A dilute three-dimensional Bose gas with a hard core and three repulsive steps

Spinless bosons fill space, with ħ = mass = 1 and a pair potential v(r) that is infinite for r < 0.3, 36 up to r = 0.4, 25 up to r = 0.6, 0.25 up to r = 1 and 0 beyond. We bound the ground-state energy per particle, e, in the thermodynamic limit, at the densities n = 0.00002, n = 0.000001, n = 5×10⁻¹⁰ and n = 2×10⁻¹⁴.

Bounds on e are rounded outwards (lower ones down, upper ones up), and the gaps between them come from the printed numbers. Each k² is rounded down.

Solve ∇²f = vf outwards, with sinh(κr)/r and cosh(κr)/r, κ = √v: κ = 6 gives f′/f = 8.672 at r = 0.4, κ = 5 gives f′/f = 3.878 at r = 0.6 and κ = 0.5 gives f′/f = 0.7698 at r = 1. Matching 1 − a/r gives the scattering length a = 0.7698/1.7698 = 0.4350. Energies marked * are in units of the dilute limit, 2πna.

Dyson's lemma. If −∇²f + vf = k²f has f > 0 and f′ ≥ 0 up to R, then integrating along rays in the other particles' Voronoi cells gives H ≥ k²X/2, where X counts the particles with a neighbour within R. The others form a packing, so their share is at most √2/(nR³) (Hales), and e ≥ k²(1 − share)/2.

From above, take such an f with f′(b) just above 0, scaled to 1 from b on. Its product over pairs has e = (n/2)∫g(v − ½∇²ln f) (Jackson–Feenberg). The bracket is nonnegative, and as f ≤ 1 the pair distribution obeys g ≤ f²/(1 − h)², with h = n∫(1 − f²). So e ≤ e₂/(1 − h)², where e₂ = (n/2)∫(f′² + vf²).

Quantity | n = 0.00002 | n = 0.000001 | n = 5×10⁻¹⁰ | n = 2×10⁻¹⁴
na³ | 1.65×10⁻⁶ | 8.23×10⁻⁸ | 4.12×10⁻¹¹ | 1.65×10⁻¹⁵
R | 51 | 140 | 1900 | 55000
k² | 0.00000998 | 4.78×10⁻⁷ | 1.9×10⁻¹⁰ | 7.84×10⁻¹⁵
packed share | 0.533 | 0.5154 | 0.412 | 0.425
e* ≥ | 0.0426 | 0.0423 | 0.0408 | 0.0412
b | 20 | 50 | 600 | 20000
h | 0.00887 | 0.00275 | 0.000197 | 8.75×10⁻⁶
e₂* | 1.0267 | 1.01053 | 1.0009 | 1.0000
e* ≤ | 1.0452 | 1.0162 | 1.0013 | 1.0001

Cells (Lieb–Yngvason). In Neumann cells of side ℓ, keep a share η of the kinetic energy, with gap Δ = ηπ²/(2ℓ²), and turn the rest into UX, with U = (1 − η)k²/2. In the constant state |0⟩ of p particles, let q be the chance that a pair is within R, and q₀ ≤ 1 its value without walls. Then ⟨X⟩ ≥ x = p(q/q₀)(1 − (1 − q₀)^(p−1)), and counting pairs gives ⟨X²⟩/⟨X⟩ ≤ w = min(p, p(p − 1)q[2 + (p − 2)(4q₀ + (p − 3)q)]/x). Since X ≥ X|0⟩⟨0|X/⟨X⟩, the cell's energy Eₚ is at least the smaller root of E² − (Δ + Uw)E + ΔUx, and E₁ = 0. If Eₚ ≥ μp − c up to a p at which Eₚ ≥ μp, superadditivity extends that to all p, and e ≥ μ − c/(nℓ³). The tables show a few p, and their x, w and Eₚ* use unrounded inputs.

n = 0.00002: ℓ = 53, R = 17, k² = 0.000278 and η = 0.36 give Δ* = 11.6, U* = 1.63 and q = 0.09360. Take μ* = 0.3934.
p | 2 | 6 | 10
x | 0.1872 | 2.132 | 4.996
w | 2.000 | 6.000 | 10.00
Eₚ* | 0.2417 | 2.086 | 3.935
Eₚ* − μ*p | −0.5451 | −0.2744 | 0.001
The worst of all p ≤ 10 is p = 2, so e* ≥ 0.3934 − 0.5451/2.97754, which certifies 0.210.

n = 0.000001: ℓ = 160, R = 43, k² = 0.0000167 and η = 0.32 give Δ* = 22.6, U* = 2.08 and q = 0.05891. Take μ* = 0.5123.
p | 2 | 3 | 10 | 16
x | 0.1178 | 0.3391 | 3.868 | 8.343
w | 2.000 | 2.424 | 10.00 | 16.00
Eₚ* | 0.2083 | 0.5885 | 4.692 | 8.221
Eₚ* − μ*p | −0.8163 | −0.9484 | −0.431 | 0.0242
The worst of all p ≤ 16 is p = 3, so e* ≥ 0.5123 − 0.9484/4.096, which certifies 0.280.

n = 5×10⁻¹⁰: ℓ = 2800, R = 390, k² = 2.2×10⁻⁸ and η = 0.18 give Δ* = 82.9, U* = 6.60 and q = 0.009628. Take μ* = 0.9660.
p | 2 | 5 | 11 | 21 | 30
x | 0.01926 | 0.1893 | 1.007 | 3.637 | 7.175
w | 2.000 | 2.231 | 3.262 | 6.841 | 12.31
Eₚ* | 0.1098 | 1.073 | 5.573 | 18.10 | 29.06
Eₚ* − μ*p | −1.8222 | −3.757 | −5.053 | −2.186 | 0.08
The worst of all p ≤ 30 is p = 11, so e* ≥ 0.9660 − 5.053/10.976, which certifies 0.505.

n = 2×10⁻¹⁴: ℓ = 120000, R = 9100, k² = 1.73×10⁻¹² and η = 0.072 give Δ* = 451, U* = 14.7 and q = 0.001675. Take μ* = 1.478.
p | 2 | 17 | 35 | 77 | 118
x | 0.003350 | 0.4494 | 1.934 | 9.159 | 20.84
w | 2.000 | 2.495 | 4.132 | 12.67 | 27.95
Eₚ* | 0.04619 | 6.182 | 26.40 | 116.5 | 212.8
Eₚ* − μ*p | −2.90981 | −18.944 | −25.33 | 2.694 | 38.396
The worst of all p ≤ 118 is p = 35, so e* ≥ 1.478 − 25.33/34.56, which certifies 0.745.

Result | n = 0.00002 | n = 0.000001 | n = 5×10⁻¹⁰ | n = 2×10⁻¹⁴
e* ≥, cells reoptimized for Temple's Ux(Δ − Uw)/(Δ − Ux) | 0.180 | 0.246 | 0.486 | 0.739
best gap/upper bound | 80% | 72% | 50% | 26%